Closed-walk bounds for the Γ-matrix Kitaev model on the simplex-decorated quartz net, K = (3, 3, 2, 3)

Spins 3/2, each with five anticommuting Hermitian matrices Γ that square to 1, sit on the infinite quartz net with every site replaced by a fully connected group of sites, one for each of its bonds. Its 3D cell has twelve sites (A1 to A12), and A12(−1,−1,0) is A12 shifted by (−1,−1,0) cells. Each cell's 24 bonds form four symmetry classes:
class 1, K₁ = 3: A1–A3, A2–A9, A4–A7, A5–A11, A6–A10, A8–A12 (making dimers)
class 2, K₂ = 3: A1–A12, A2–A4, A3–A8, A5–A6, A7–A9, A10–A11 (making dimers)
class 3, K₃ = 2: A1–A8, A2–A7, A3–A12, A4–A9, A5–A10, A6–A11 (making dimers)
class 4, K₄ = 3: A1–A2, A3–A5, A4–A12(−1,−1,0), A6–A8(0,−1,0), A7–A10(−1,0,−1), A9–A11(0,0,−1) (making dimers)
A site uses a different Γ for each of its bonds in H = Σ K ΓᵢΓⱼ. Bound the ground-state energy per site, e, without assuming a flux sector.

Bounds are rounded outwards (lower ones down, upper ones up), and any percentage after “over” down. Gaps come from the printed bounds.

Kitaev's mapping turns H into free Majorana fermions with conserved bond signs uᵢⱼ = −uⱼᵢ = ±1. For the best signs, e = −⟨|ε|⟩/2, averaged over the eigenvalues ε of Mᵢⱼ = iKuᵢⱼ. Row sums show |ε| ≤ 11. The moments μₙ = ⟨εⁿ⟩ count closed walks, and odd loops cancel against their reverses. Let w₁, w₂, w₃ be the mean product of iu around these loops, from −1 (π flux) to 1:
w₁: A1–A3–A8–A12, three squares a cell
w₂: A1–A3–A12–A8, three squares a cell
w₃: A1–A8–A3–A12, three squares a cell
With ΣK² = 31 at A1,
  μ₂ = 31
  μ₄ = 1663 + 162w₁ + 72w₂ + 72w₃
  μ₆ = 103339 + 19440w₁ + 8640w₂ + 8640w₃
  μ₈ = 6895489 + 1848096w₁ + 802656w₂ + 802656w₃

Cauchy–Schwarz gives e ≥ −√μ₂/2 ≥ −2.7839. An even polynomial that touches t = |ε| from above at 3 and 7 uses more:
  53361 + 9223t² − 137t⁴ + t⁶ − 42000t = (t − 3)²(t − 7)²(121 + 20t + t²) ≥ 0.
Averaging gives 42000⟨|ε|⟩ ≤ 214782 − 2754w₁ − 1224w₂ − 1224w₃, which is at most 219984, at w₁ = −1, w₂ = −1 and w₃ = −1. So e ≥ −4583/1750 > −2.6189.

For a trial sector, take u = 1 along each bond as listed, but −1 on A8–A12, A1–A12, A5–A6, A10–A11, A2–A7 and A6–A11, repeated in every cell. Then w₁ = −1, w₂ = −1 and w₃ = −1, and this sector has μ₄ = 1357 and μ₆ = 66619. Hölder's inequality gives e ≤ −√(μ₂³/μ₄)/2 ≤ −2.3427, and polynomials under |ε| of degree 8, 12 and 32 give −2.5149, −2.5676 and −2.5932. An uncertified band sum is −2.5934.

Any even polynomial above |ε| on [0, 11] bounds e from below once every loop is given its worst flux. A linear program picks one of each degree, and Sturm's theorem checks it. The last two columns describe the uncertified optimum, and like the gap they use the loop relations.
degree | loop types | e ≥ | with loop relations | relative gap to −2.5932 | touches at t | w₁, w₂, w₃
2 | 0 | −2.7839 | −2.7839 | 7.4% | 5.6 | –
4 | 3 | −2.7150 | −2.7150 | 4.7% | 5.2, 11.0 | −1, −1, −1
6 | 3 | −2.6166 | −2.6166 | 0.90% | 3.3, 7.1 | −1, −1, −1
8 | 3 | −2.6111 | −2.6111 | 0.69% | 3.2, 7.0, 11.0 | −1, −1, −1
10 | 9 | −2.5973 | −2.5973 | 0.16% | 2.6, 5.6, 7.4 | −1, −1, −1
12 | 10 | −2.5965 | −2.5965 | 0.13% | 2.5, 5.5, 7.4, 11.0 | −1, −1, −1
14 | 51 | −2.5965 | −2.5944 | 0.046% | 2.3, 4.7, 6.5, 7.5 | −1.00, −1, −1
The 518 loop relations at degree 14 are among the linear inequalities that follow when two loops' signs fix that of a third.

The best lower bound is the table's entry for degree 14 with loop relations, from a separate polynomial that isn't printed. So −2.5944 ≤ e ≤ −2.5932. At degree 14 with the loop relations, w₁ ≥ −0.98 would force e ≥ −2.5930, so over 99% of those squares have π flux; and w₂ ≥ −0.97 would force e ≥ −2.5930, so over 98% of those squares have π flux; and w₃ ≥ −0.97 would force e ≥ −2.5930, so over 98% of those squares have π flux.